Critical couplings of the well 1/(1 + r)³, from Birman–Schwinger traces

In the continuum in three dimensions, H = −∇² − g v(r) (ħ = 1, mass ½), with v(r) = 1/(1 + r)³. Bound states with ℓ = 1 appear at couplings g₁ < g₂ < …. Bound the first two from the sums Tₙ = Σⱼ gⱼ⁻ⁿ, then repeat for ℓ = 2 and for ℓ = 3.

Bounds are rounded outwards (lower ones down, upper ones up). Percentages come from the printed numbers.

At zero energy the radial function is r f, with f″ + 4f′/r = −g v f and f(0) = 1. It decays when the Jost function D(g) = f(∞) vanishes. Expanding f = Σ(−g)ⁿfₙ gives f₀ = 1 and fₙ₊₁(r) = ∫₀^r s v(s) [1 − (s/r)³] fₙ(s) ds/3, and these nested integrals were enclosed with piecewise Taylor polynomials in 1.6 s. With D = Σ(−g)ⁿdₙ:

d₁ = ∫ r v dr/3 = 1/6 ≈ 0.1666667
d₂ ≈ 0.01209036, d₃ ≈ 0.0005162818, d₄ ≈ 0.00001477609, d₅ ≈ 3.054200×10⁻⁷, d₆ ≈ 4.790511×10⁻⁹

Decimals are shown rounded, and later steps use unrounded values. D is the determinant Π(1 − g/gⱼ) of a positive kernel, so T₁ = d₁, T₂ = d₁T₁ − 2d₂, and so on by Newton's identities:

T₂ ≈ 0.027777778 − 0.024180712 ≈ 0.003597066
T₃ ≈ 0.0005995110 − 0.0020150593 + 0.0015488455 ≈ 0.0001332972
T₄ ≈ 0.0000222162007 − 0.0000434898075 + 0.0000860469741 − 0.0000591043759 ≈ 5.668991×10⁻⁶
T₅ ≈ 2.547388×10⁻⁷, T₆ ≈ 1.174495×10⁻⁸

Positivity means Tₙ^(−1/n) < g₁ < Tₙ₋₁/Tₙ. By Bonferroni's inequalities, the first zero of D cut off at order n is a lower bound for odd n and an upper one for even n. A validated node count gives 21.091 < g₁ < 21.092, and brackets give each printed bound's relative error, from the middle of that interval.

n | Tₙ^(−1/n) | Tₙ₋₁/Tₙ | zero at order n
1 | 6.0 (72%) | none | 6.0 (72%)
2 | 16.6 (21%) | 46.4 (120%) | none
3 | 19.5 (7.5%) | 27.0 (28%) | 10.3 (51%)
4 | 20.49 (2.9%) | 23.6 (12%) | none
5 | 20.83 (1.2%) | 22.3 (5.7%) | 14.7 (30%)
6 | 20.97 (0.58%) | 21.69 (2.8%) | none

Four traces also define a 2×2 Ritz problem, (T₁ − gT₂)(T₃ − gT₄) = (T₂ − gT₃)², or g² − 177.3725g + 3536.114 = 0. Its roots G₁ ≈ 22.8901 and G₂ ≈ 154.48 give g₁ ≤ 22.9, 1.4 times closer than T₃/T₄, and g₂ ≤ 155. Taking G₂⁻⁴ ≈ 1.76×10⁻⁹ out of T₄ raises that trace's bound from 20.4938 to g₁ ≥ 20.4954, which removes 0.27% of its error. Taking G₁⁻³ ≈ 0.000083379 out of T₃ gives g₂ ≥ 27.1, which is 28% below the node count's g₂ ≈ 37.526.

For ℓ = 2, the kernel is [1 − (s/r)⁵]/5:
d₁ = ∫ r v dr/5 = 0.1
d₂ ≈ 0.004604401, d₃ ≈ 0.0001307744, d₄ ≈ 2.588924×10⁻⁶
T₂ ≈ 0.0100000000 − 0.0092088022 ≈ 0.0007911978
T₃ ≈ 0.00007911978 − 0.00046044011 + 0.00039232305 ≈ 0.00001100272
T₄ ≈ 1.1002723×10⁻⁶ − 3.6429921×10⁻⁶ + 0.0000130774350 − 0.0000103556951 ≈ 1.790201×10⁻⁷
Then g² − 446.8655g + 23045.11 = 0, so 48.6 ≤ g₁ ≤ 59.5 and, from T₄, 56.3 ≤ g₂ ≤ 388.

For ℓ = 3, the kernel is [1 − (s/r)⁷]/7:
d₁ = ∫ r v dr/7 = 1/14 ≈ 0.07142857
d₂ ≈ 0.002406081, d₃ ≈ 0.00005108017, d₄ ≈ 7.705687×10⁻⁷
T₂ ≈ 0.0051020408 − 0.0048121622 ≈ 0.0002898786
T₃ ≈ 0.000020705617 − 0.000171862935 + 0.000153240510 ≈ 2.083192×10⁻⁶
T₄ ≈ 1.4879944×10⁻⁷ − 6.9747150×10⁻⁷ + 3.64858358×10⁻⁶ − 3.08227479×10⁻⁶ ≈ 1.763673×10⁻⁸
Then g² − 848.6997g + 83809.52 = 0, so 86.7 ≤ g₁ ≤ 114.1 and, from T₄, 96 ≤ g₂ ≤ 735.

In these two cases node counts give g₁ ≈ 51.997 and 96.398, and g₂ ≈ 76.228 and 128.42, so g₂/g₁ goes from 1.78 to 1.47 and 1.33. Bargmann's 1/T₁ now falls short of g₁ by 81% and 85%, and T₂^(−1/2) by 32% and 39%. These intervals don't order the second ℓ = 1 level and the first ℓ = 3 level, which the node count puts at g ≈ 37.526 and 96.398.